Local-energy lower bounds in the S sector of (π⁻, μ⁻, π⁺)

Particle 1 is a pion of mass 1.321, 2 is a muon of mass 1, and 3 is a pion of mass 1.321, idealized as nonrelativistic point charges in continuous space. With ħ, e and the muon's mass set to 1,
H = p₁²/2.642 + p₂²/2 + p₃²/2.642 − 1/r₁ − 1/r₂ + 1/r₁₂,
where r₁ and r₂ are measured from particle 3 and p₃ = −p₁ − p₂.
The S sector has L = 0 and even parity. Its continuum starts at E∞ = −0.33025, the 1s energy of (π⁻, π⁺), whose reduced mass is 0.6605. Bound the bottom E₁ of its spectrum from below without knowing any higher level, with gaps relative to |E∞|.

Bounds and the final range are rounded outwards (lower ends down, upper ends up). Gaps come from the printed numbers.

Barta's inequality. Take φ = exp(−S), which needn't be normalizable. Writing ψ = φf gives ⟨H⟩ = ∫ |φ|² Σᵢ|∇ᵢf|²/(2mᵢ) + ⟨Hφ/φ⟩, so E₁ is at least the infimum of the local energy Hφ/φ = V + Σᵢ(ΔᵢS − |∇ᵢS|²)/(2mᵢ). The poles of the potential V cancel if S's slope in each distance is exactly that pair's reduced mass times its attraction, here 0.6605 × 1, (1321/2321) × 1 and −(1321/2321) × 1. That gives S₀ ≈ 0.6605r₁ + 0.569151r₂ − 0.569151r₁₂ and, with θᵢ the angle at particle i,
Hφ/φ ≈ −0.8994 + 0.2846 cos θ₁ + 0.3239 cos θ₂ − 0.2846 cos θ₃.
This is least on a straight line, since a stationary triangle would need all three cosines' coefficients to share a strict sign. With particle 1, 2 or 3 in the middle it is −1.1447, −1.2233 or −0.0063, so E₁ ≥ −1.224. Dropping the repulsion and p₃² gives −1.1605, which is better. From above, 126 Hylleraas terms give E₁ ≤ −0.33098.

Cubic corrections. Take S = S₀ + P/(ℓ² + r₁² + r₂²) with ℓ = 4, where the cubic P leaves those slopes unchanged wherever two particles meet. Hφ/φ is concave in P, so the best P solves a convex problem. Its terms were dropped one at a time, always the one least missed on a sample of triangles. The table admits them in the reverse order, and gives the best bound so far:
term added | E₁ ≥ | gap/|E∞|
r₁₂² | −1.224 | 2.7
r₁(r₂² − r₁₂²) | −1.149 | 2.5
r₂(r₁² − r₁₂²) | −0.869 | 1.6
r₂³ | −0.862 | 1.6
r₁³ | −0.764 | 1.3
r₁₂³ | −0.74 | 1.2
[r₁r₂(r₁ + r₂ − r₁₂) + r₁₂(r₁² + r₂²)/2] | −0.613 | 0.85
r₁² | −0.604 | 0.83
r₂² | −0.572 | 0.73
r₁₂(r₁² − r₂²) | −0.572 | 0.73
With all the terms, ℓ = 1 gives −0.703, ℓ = 8 gives −0.66 and ℓ = 20 gives −0.903.

Certificates. Clearing denominators turns Hφ/φ − E into a polynomial of degree 11, and its Bernstein coefficients are checked to be nonnegative on boxes of size and shape that cover all triangles, however large. With P's coefficients rounded, which can cost a little,
P = 1.8r₁₂² − 0.28r₁(r₂² − r₁₂²) − 0.19r₂(r₁² − r₁₂²) proves E₁ ≥ −0.874;
P = 1.7r₁₂² − 0.15r₁³ − 0.18r₂³ − 0.15r₁(r₂² − r₁₂²) − 0.18r₂(r₁² − r₁₂²) proves E₁ ≥ −0.768;
P = 1.1r₁² + r₂² + 1.6r₁₂² − 0.6r₁³ − 0.6r₂³ − 0.38r₁₂³ − 0.58r₁(r₂² − r₁₂²) − 0.57r₂(r₁² − r₁₂²) + 0.64[r₁r₂(r₁ + r₂ − r₁₂) + r₁₂(r₁² + r₂²)/2] proves E₁ ≥ −0.575. On a few triangles, the local energy of S₀ compares as follows with that for the last P, whose three parts use the unrounded slopes:
r₁, r₂, r₁₂ | Hφ/φ for S₀ | S's three slopes | V | terms linear in S | quadratic term | Hφ/φ
1, 2, 1 | −1.14 | 0.686, 0.459, −0.292 | −0.50 | 0.94 | −0.87 | −0.43
1, 5, 6 | −0.006 | 0.761, 0.141, 0.0128 | −1.033 | 1.156 | −0.384 | −0.261
2, 1, 1 | −1.22 | 0.568, 0.583, −0.291 | −0.500 | 0.965 | −0.913 | −0.448
2, 3, 4 | −0.35 | 0.640, 0.349, 0.0460 | −0.58 | 0.47 | −0.41 | −0.52
2, 10, 10 | −0.58 | 0.716, −0.0974, 0.0615 | −0.50 | 0.49 | −0.39 | −0.40
4, 5, 1 | −1.14 | 0.513, 0.200, −0.346 | 0.55 | −0.27 | −0.48 | −0.20
5, 2, 4 | −0.92 | 0.151, 0.529, 0.0922 | −0.450 | 0.466 | −0.304 | −0.288
6, 8, 10 | −0.47 | 0.423, 0.0223, 0.121 | −0.19 | −0.01 | −0.17 | −0.37

What holds the cubic bound down at ℓ = 4. The dual optimum (uncertified) is a distribution over the triangles where Hφ/φ is least. Each row merges nearby triangles and shows the heaviest:
weight | r₁, r₂, r₁₂
49% | 2.92, 3.43, 5.27
18% | infinitely large, as 1.00 : 1.00 : ≈ 0 (flat)
16% | 1.26, 1.26, ≈ 0 (flat)
5% | ≈ 0, 3.05, 3.05 (flat)
5% | 2.96, ≈ 0, 2.96 (flat)
4% | infinitely large, as 1.00 : ≈ 0 : 1.00 (flat)
3% | all others

Higher degrees. Take S = S₀ + P/(ℓ² + r₁² + r₂²)ⁿ, with P of degree 2n + 1 and ℓ from a coarse scan:
n | coefficients | ℓ | E₁ ≥ | gap/|E∞| | seconds
1 | 10 | 4 | −0.572 | 0.73 | 0.6
2 | 40 | 4 | −0.3663 | 0.11 | 3
3 | 98 | 4 | −0.33625 | 0.016 | 40
So −0.33625 ≤ E₁ ≤ −0.33098. The binding energy lies between 0.00073 and 0.00600.